Temple and Lehmann bounds for a wine-bottle well in the p wave

In the continuum in three dimensions, H = −∇² + V(r) (ħ = 1, mass ½), with V(r) = −12(1 + 2r²)e^(−r²). Bound the lowest level E with ℓ = 1, using N-term polynomials in r times r² e^(−2r) or in r² times r² e^(−r²) as reduced radial functions. Errors are relative to the binding energy.

Bounds are rounded outwards (lower ones down, upper ones up). Errors and the gap come from the printed numbers.

Temple's bound, E ≥ ⟨H⟩ − σ²/(ρ − ⟨H⟩) with σ² = ⟨H²⟩ − ⟨H⟩², follows from (H − E)(H − ρ) ≥ 0. It needs a ρ above ⟨H⟩ and no higher than the rest of this sector's spectrum. Bargmann's limit on the number of levels, ∫ r max(−V, 0) dr/3 ≈ 6.000, doesn't exclude a second one, but a validated node count does, so ρ = 0. For reference, node counting gives −6.63631256 < E < −6.63631255. The tables give the N-term Ritz upper bound, that state's variance and Temple bound, and Lehmann's lower bound. Brackets give errors from the middle of the node count's interval.

For u = r² e^(−2r), Hu/u = 8/r − 4 − 12e^(−r²) − 24r²e^(−r²). ⟨1/r⟩ = 1, ⟨e^(−r²)⟩ ≈ 0.308591 and ⟨r²e^(−r²)⟩ ≈ 0.252030, so ⟨H⟩ ≈ −5.75181. The square is 64/r² − 64/r + 16 − 192e^(−r²)/r + 96e^(−r²) − 384r e^(−r²) + 192r²e^(−r²) + 144e^(−2r²) + 576r²e^(−2r²) + 576r⁴e^(−2r²), so ⟨H²⟩ ≈ 85.33 − 64.00 + 16.00 − 84.18 + 29.62 − 99.73 + 48.39 + 22.82 + 50.54 + 43.63 ≈ 48.42 and σ² ≈ 15.34. Temple subtracts 15.34/5.752 ≈ 2.667.
With u normalized and ru added, the matrices of 1, H and H² are S ≈ [[1, 1.25], [1.25, 1.875]], H ≈ [[−5.75181, −6.7193], [−6.7193, −7.48965]] and G ≈ [[48.4243, 44.7744], [44.7744, 52.3965]]. From the unrounded entries, Ritz's equation is λ² + 4.72332λ − 6.62396 ≈ 0. Lehmann's bound, the best Temple bound in the span, is the root below ρ of det(G − ρH − λ(H − ρS)), here λ² − 30.1213λ − 257.257 ≈ 0.
N | Ritz | its σ² | its Temple bound | Lehmann
1 | −5.75 (13%) | 15.3 | −8.42 (27%) | −8.42 (27%)
2 | −5.85 (12%) | 21.0 | −9.44 (42%) | −6.95 (4.7%)
3 | −6.26 (5.7%) | 6.02 | −7.23 (8.9%) | −6.88 (3.7%)
4 | −6.546 (1.4%) | 3.03 | −7.01 (5.6%) | −6.86 (3.4%)
6 | −6.581 (0.83%) | 2.94 | −7.03 (5.9%) | −6.699 (0.94%)
8 | −6.6289 (0.11%) | 0.436 | −6.695 (0.88%) | −6.673 (0.55%)
At N = 8 (1.2 s), the Ritz state's innermost 1% of probability carries 56% of σ², and its outermost 1% carries 12%.

For u = r² e^(−r²), Hu/u = 10 − 4r² − 12e^(−r²) − 24r²e^(−r²). ⟨r²⟩ = 5/4 = 1.25, ⟨e^(−r²)⟩ = 4√6/27 ≈ 0.36288737 and ⟨r²e^(−r²)⟩ = 10√6/81 ≈ 0.30240614, so ⟨H⟩ ≈ −6.612396. The square is 100 − 80r² + 16r⁴ − 240e^(−r²) − 384r²e^(−r²) + 192r⁴e^(−r²) + 144e^(−2r²) + 576r²e^(−2r²) + 576r⁴e^(−2r²), so ⟨H²⟩ ≈ 100.00000 − 100.00000 + 35.00000 − 87.09297 − 116.12396 + 67.73898 + 25.45584 + 63.63961 + 55.68466 ≈ 44.30216 and σ² ≈ 0.57838. Temple subtracts 0.57838/6.6124 ≈ 0.08747.
Adding r²u gives S ≈ [[1, 1.25], [1.25, 2.1875]], H ≈ [[−6.6124, −8.34625], [−8.34625, −9.74724]] and G ≈ [[44.3022, 55.8968], [55.8968, 73.6267]]. From the unrounded entries, Ritz's equation is λ² + 5.35399λ − 8.33149 ≈ 0. Lehmann's is λ² + 2.76250λ − 26.3798 ≈ 0.
N | Ritz | its σ² | its Temple bound | Lehmann
1 | −6.612 (0.37%) | 0.578 | −6.700 (0.96%) | −6.700 (0.96%)
2 | −6.6137 (0.34%) | 0.571 | −6.701 (0.97%) | −6.700 (0.96%)
3 | −6.6137 (0.34%) | 0.575 | −6.701 (0.97%) | −6.696 (0.90%)
4 | −6.6320 (0.065%) | 0.154 | −6.656 (0.30%) | −6.651 (0.22%)
6 | −6.63613 (0.0028%) | 0.00829 | −6.6374 (0.016%) | −6.63714 (0.012%)
8 | −6.6363099 (0.000040%) | 0.000210 | −6.636342 (0.00044%) | −6.636342 (0.00044%)
At N = 8 (50 ms), the Ritz state's innermost 1% of probability carries 28% of σ², and its outermost 1% carries 12%.

With ρ = 0, the tables give at best −6.636342 ≤ E ≤ −6.6363099, a gap of 0.00048%.